A particle in a decomino

· A B C
D E F G
H I J ·

A to J are unit squares. Bound the lowest eigenvalue λ of the continuum −∇² in the lettered region, with ψ = 0 on its walls. How much does λ rise when one square is removed?

Bounds, including those on each rise, are rounded outwards (lower ones down, upper ones up). Gaps and rises come from the printed bounds.

Enlarging the region lowers λ, so the enclosing 4×3 box gives λ ≥ π²(1/16 + 1/9) ≥ 1.713. Rounding it into a disc of the same area 10 also lowers it (Faber–Krahn), so λ ≥ 2.4048²π/10 ≥ 1.816. Along a wall-to-wall chord of length ℓ, the kinetic energy is at least π²/ℓ² per unit probability. Summed over the axis-parallel chords through a point, 1/ℓ² is 1/16 + 1/9 = 25/144 in E and F; 1/9 + 1/9 = 2/9 in A, B, I and J; 1/16 + 1/4 = 5/16 in D and G; 1/9 + 1/4 = 13/36 in C and H. So λ ≥ 25π²/144 ≥ 1.713.

The inscribed 3×2 rectangle ABCEFG gives λ ≤ 13π²/36 ≤ 3.565. A better trial state mixes the normalized ground states of four rectangles, each extended by zero: u₁ on ABCEFG (3×2, level 3.565), u₂ on ABEFIJ (2×3, level 3.565), u₃ on DEFHIJ (3×2, level 3.565) and u₄ on DEFG (4×1, level 10.49). Where they overlap, (∫uᵢuⱼ, ∫∇uᵢ·∇uⱼ) is (0.656, 1.44) for u₁u₂ and u₂u₃; (0.193, −0.458) for u₁u₃; (0.535, 1.64) for u₁u₄ and u₃u₄; (0.608, 1.04) for u₂u₄. These are rounded to the safe side, and ψ = 10u₁ + 4u₂ + 10u₃ − u₄ has ∫ψ² ≥ 334.296 and ∫|∇ψ|² ≤ 845.41, so λ ≤ 2.529.

Hersch's method gives each shared edge its own number p, and adds p∫ψ² over that edge to the energy on one side and −p∫ψ² on the other, which changes nothing in total. Each square then separates into intervals with these Robin coefficients at their ends (∞ at walls), and λ is at least the lowest square's level. The table gives each interval's two coefficients and its ground state, with rounded constants and coordinates measured within the square, and adds up the exact levels, each rounded down.

square | x ends: ground state | y ends: ground state | level ≥
A | (∞, −0.14): sin(1.48x) | (−1, ∞): (1−y) | 2.179
B | (0.14, 0.78): cos(0.882x − 0.16) | (−0.48, ∞): sin(1.19(1−y)) | 0.777 + 1.407 = 2.184
C | (−0.78, ∞): sin(0.795(1−x)) | (−0.42, ∞): sin(1.25(1−y)) | 0.631 + 1.551 = 2.182
D | (∞, −1.33): sinh(1.03x) | (0.42, ∞): sin(1.80(1−y)) | −1.058 + 3.240 = 2.182
E | (1.33, 0): cos(0.950(1−x)) | (0.48, 1): cos(1.13y − 0.40) | 0.903 + 1.271 = 2.174
F | (0, 1.33): cos(0.950x) | (1, 0.48): cos(1.13y − 0.73) | 0.903 + 1.271 = 2.174
G | (−1.33, ∞): sinh(1.03(1−x)) | (∞, 0.42): sin(1.80y) | −1.058 + 3.240 = 2.182
H | (∞, −0.78): sin(0.795x) | (∞, −0.42): sin(1.25y) | 0.631 + 1.551 = 2.182
I | (0.78, 0.14): cos(0.882x − 0.72) | (∞, −0.48): sin(1.19y) | 0.777 + 1.407 = 2.184
J | (−0.14, ∞): sin(1.48(1−x)) | (∞, −1): y | 2.179

Hence λ ≥ 2.174, set by E and F. Subdividing tightens this. Each row below uses the optimal p on its grid for the lower bound, and Rayleigh–Ritz with piecewise biquadratic functions for the upper one. Graded parts grow as 1:3:5:… from both ends.

parts per side | numbers p | functions | lower | upper | gap/upper | time
1 | 13 | 27 | 2.178 | 2.353 | 7.4% | 7 ms
2 equal | 66 | 133 | 2.245 | 2.334 | 3.8% | 10 ms
4 equal | 292 | 585 | 2.285 | 2.327 | 1.8% | 30 ms
8 equal | 1224 | 2449 | 2.305 | 2.324 | 0.82% | 0.1 s
8 graded | 1224 | 2449 | 2.3124 | 2.3223 | 0.43% | 0.1 s
16 graded | 5008 | 10017 | 2.3191 | 2.3220 | 0.12% | 0.7 s

The certificate's 2.174 closes 71% of the gap between Faber–Krahn's 1.816 and the upper bound 2.3220.

Removing a square can only raise λ. The same method encloses the new level, here for four of the squares, favouring the well-occupied ones, beside the (uncertified) probability that each held before. Rises are measured from [2.3191, 2.3220].

removed | probability | lower | upper | rise
A | 5.9% | 3.176 | 3.185 | 36% to 38%
B | 11% | 3.208 | 3.215 | 38% to 39%
D | 3.3% | 2.693 | 2.698 | 15% to 17%
E | 28% | 4.464 | 4.473 | 92% to 93%